Spin-3/2 Ising model on the flattened diamond lattice, with J₁, J₂, h and D

The infinite flattened diamond lattice has sites (0,0,0), (1,1,1), repeated with periods (0,0,4), (2,0,2) and (0,2,2), with metric R² = 7x² + 7y² + z². Each site has a doubled spin S = ±1 or ±3, and H = Σ J SᵢSⱼ + Σ D Sᵢ² − Σ h Sᵢ, counting each pair once, with couplings labelled by symmetry class.

class | R² | example | pairs per site
1 | 15 | (0,0,0) to (1,1,1) | 2
2 | 16 | (0,0,0) to (0,0,4) | 1

Bound the ground-state energy per site, E₀, for (J₁, J₂, h, D) = (4, 3, 20, −1), (8, 5, 17, 8) and (5, 5, 88, 7).

With spatial averages M = ⟨S⟩, Q = ⟨S²⟩ and C = ⟨SᵢSⱼ⟩, the energy per site is E = 2J₁C₁ + J₂C₂ − hM + DQ. An inequality that holds in every state of a small cluster can be averaged over all the cluster's symmetry images. That makes it a linear constraint on these moments in any configuration, periodic or not. Below, a, b, c, … are the values on a cluster's sites, in order, and brackets give the classes of their pairs. Each step adds a constraint that the last optimum violates, and minimizes E again. The steps were picked from a wider search, with the final certificate known.

For (4, 3, 20, −1), E = −20M − Q + 8C₁ + 3C₂. Term by term, E ≥ −168 at the moments (M, Q, C₁, C₂) = (3, 9, −9, −9).
On the pair a (0,0,0), b (1,1,1) [in class 1], ⟨(a+b−1)²⟩ = 1 − 4M + 2Q + 2C₁ ≥ 1, as the sum is odd, so L₁ = −2M + Q + C₁ ≥ 0. It was −6 at the last optimum; now linear programming gives E ≥ −120 at (3, 9, −3, −9).
On (0,0,0), (0,0,4) [in class 2], (a+b−1)² ≥ 1 gives L₂ = −2M + Q + C₂ ≥ 0. It was −6; now E ≥ −108 at (0, 9, −9, −9).
On the tetrahedron a (0,0,0), b (1,1,1), c (2,0,2), d (0,0,4) [ab, bc in class 1; ad in 2; ac, cd in a further class 4, with R² = 32], 2ab + ac + ad + 2bc − cd ≥ −27 in all 4⁴ states, so L₃ = 27 + 4C₁ + C₂ ≥ 0. It was −18; now E ≥ −522/5 at (9/5, 9, −27/5, −27/5).
On the sites of L₁, −3a − 3b + ab ≥ −9 in all 4² states, so L₄ = 9 − 6M + C₁ ≥ 0. It was −36/5; now E ≥ −1098/13 at (9/13, 9, −63/13, −99/13).
On the sites of L₂, −3a − 3b + ab ≥ −9 in all 4² states, so L₅ = 9 − 6M + C₂ ≥ 0. It was −36/13; now E ≥ −402/5 at (3/5, 9, −27/5, −27/5).
The certificate is E + 402/5 = (23/15)L₃ + (28/15)L₄ + (22/15)L₅ + (9 − Q), in which no term is negative. From above, a search of periodic cells suggests S = −3 where z ≡ 0, 2 mod 5; otherwise S = +3 (10-site cell). Per cell SᵢSⱼ sums to −108 over 20 and −54 over 10 pairs, which matches the optimum, so E₀ = −402/5.
Relative to the ordering energy (a uniformly random configuration’s energy minus this one’s), −5 + 402/5 = 377/5, the gap went 116%, 53%, 37%, 32%, 5.4%, 0, and dropping one constraint reopens it to 37% (L₃), 13% (L₄) or 5.4% (L₅). For general couplings the multipliers are (12J₁ + 6J₂ − h)/30 on L₃, (6J₁ − 12J₂ + 2h)/15 on L₄, (24J₂ + h − 12J₁)/30 on L₅ and −D on (9 − Q). Varying J₂ alone, the proof holds for 7/6 ≤ J₂ ≤ 16/3. Below 7/6 the structure is beaten by S = −3 where x ≡ 1 mod 2; otherwise S = +3 (2-site cell), with moments (0, 9, −9, 9). Above 16/3 it is beaten by S = −3 where x + y − z ≡ 0, 5 mod 8; otherwise S = +3 (4-site cell), with moments (0, 9, −9/2, −9).

For (8, 5, 17, 8), E = −17M + 8Q + 16C₁ + 5C₂. With L₁ to L₅, E ≥ −354/5 at (3/5, 33/5, −27/5, −27/5).
On a (0,0,0), b (1,1,1), c (2,0,2), d (1,−1,3), e (0,0,4), add these lines, whose means follow the arrows:
  −4(b + c + d) − 6(a + e) → −24M
  3(a² + e²) + b² + c² + d² → 9Q
  4(ab + bc + cd + de) → 16C₁
  6ae → 6C₂
Over 4⁵ states the least sum is −57, so L₆ = 57 − 24M + 9Q + 16C₁ + 6C₂ ≥ 0. It was −84/5; now E ≥ −68 at (−11/5, 1, −27/5, −27/5).
On the sites of L₆, add:
  a² + b² + c² + d² + e² → 5Q
  2(ab + bc + cd + de) → 8C₁
  2ae → 2C₂
Over 4⁵ states the least sum is −17, so L₇ = 17 + 5Q + 8C₁ + 2C₂ ≥ 0. It was −32; now E ≥ −884/15 at (7/15, 37/5, −31/5, −11/5).
On the sites of L₆, add:
  −4(a + b + c + d + e) → −20M
  a² + b² + c² + d² + e² → 5Q
  2(ab + bc + cd + de) → 8C₁
  2ae → 2C₂
Over 4⁵ states the least sum is −21, so L₈ = 21 − 20M + 5Q + 8C₁ + 2C₂ ≥ 0. It was −16/3; now E ≥ −288/5 at (1/5, 37/5, −27/5, −27/5).
The certificate is E + 288/5 = (3/5)L₃ + (1/2)L₆ + (9/20)L₇ + (1/4)L₈. Take S = +1 where z ≡ 0 mod 5; S = −3 for 1, 3; otherwise S = +3 (10-site cell). Per cell SᵢSⱼ sums to −108 over 20 and −54 over 10 pairs, which matches the optimum, so E₀ = −288/5.
Relative to the ordering energy, 40 + 288/5 = 488/5, the gap went 14%, 11%, 1.4%, 0, and dropping one constraint reopens it to 2.5% (L₃), 1.6% (L₆), 11% (L₇) or 1.4% (L₈). As C₁ = −27/5 + (3/10)L₃ − (1/8)L₆ + (3/40)L₇ + (3/20)L₈, any configuration within ε of E₀ has −27/5 − (1/4)ε ≤ C₁ ≤ −27/5 + (3/5)ε.

For (5, 5, 88, 7), E = −88M + 7Q + 10C₁ + 5C₂. With L₁ to L₈, E ≥ −124 at (2, 1, 3, 3).
On (0,0,0), (a−2)² ≥ 1 gives L₉ = 3 − 4M + Q ≥ 0. It was −4; now E ≥ −111 at (3/2, 3, 0, 0).
On the sites of L₁, (a+b−3)² ≥ 1 gives L₁₀ = 4 − 6M + Q + C₁ ≥ 0. It was −2; now E ≥ −489/5 at (11/10, 5, −12/5, −12/5).
On the sites of L₆, add:
  −12(a + b + c + d + e) → −60M
  a² + b² + c² + d² + e² → 5Q
  2(ab + bc + cd + de) → 8C₁
  2ae → 2C₂
Over 4⁵ states the least sum is −61, so L₁₁ = 61 − 60M + 5Q + 8C₁ + 2C₂ ≥ 0. It was −4; now E ≥ −280/3 at (4/3, 11/3, 1/3, −1).
On the sites of L₂, (a+b−3)² ≥ 1 gives L₁₂ = 4 − 6M + Q + C₂ ≥ 0. It was −4/3; now E ≥ −93 at (1, 5, −5/2, −3).
On a cluster of 5 sites, optimized weights (not listed), checked on all 4⁵ states, give L₁₃ = 31 − 32M + 3Q + 4C₁ + 2C₂ ≥ 0. It was −2; now E ≥ −92 at (3/2, 5, 1/2, 0).
The certificate is E + 92 = (3/2)L₅ + L₁₁ + (1/2)L₁₂ + (1/2)L₁₃. Take S = −1 where z ≡ 0, 5 mod 8; S = +1 for 2, 3; otherwise S = +3 (8-site cell). Per cell SᵢSⱼ sums to 8 over 16 and 0 over 8 pairs, which matches the optimum, so E₀ = −92.
Relative to the ordering energy, 35 + 92 = 127, the gap went 25%, 15%, 4.6%, 1.0%, 0.79%, 0, and dropping one constraint reopens it to 1.6% (L₅), 3.1% (L₁₁), 0.52% (L₁₂) or 0.79% (L₁₃). The simpler choice of S = +3 everywhere has moments (3, 9, 9, 9), so the certificate's nonzero terms are L₁₁ = 16, L₁₂ = 4 and L₁₃ = 16, and it lies 16 + (1/2)·4 + (1/2)·16 = 26 above the lower bound.

The searches whose results were kept took 3 s.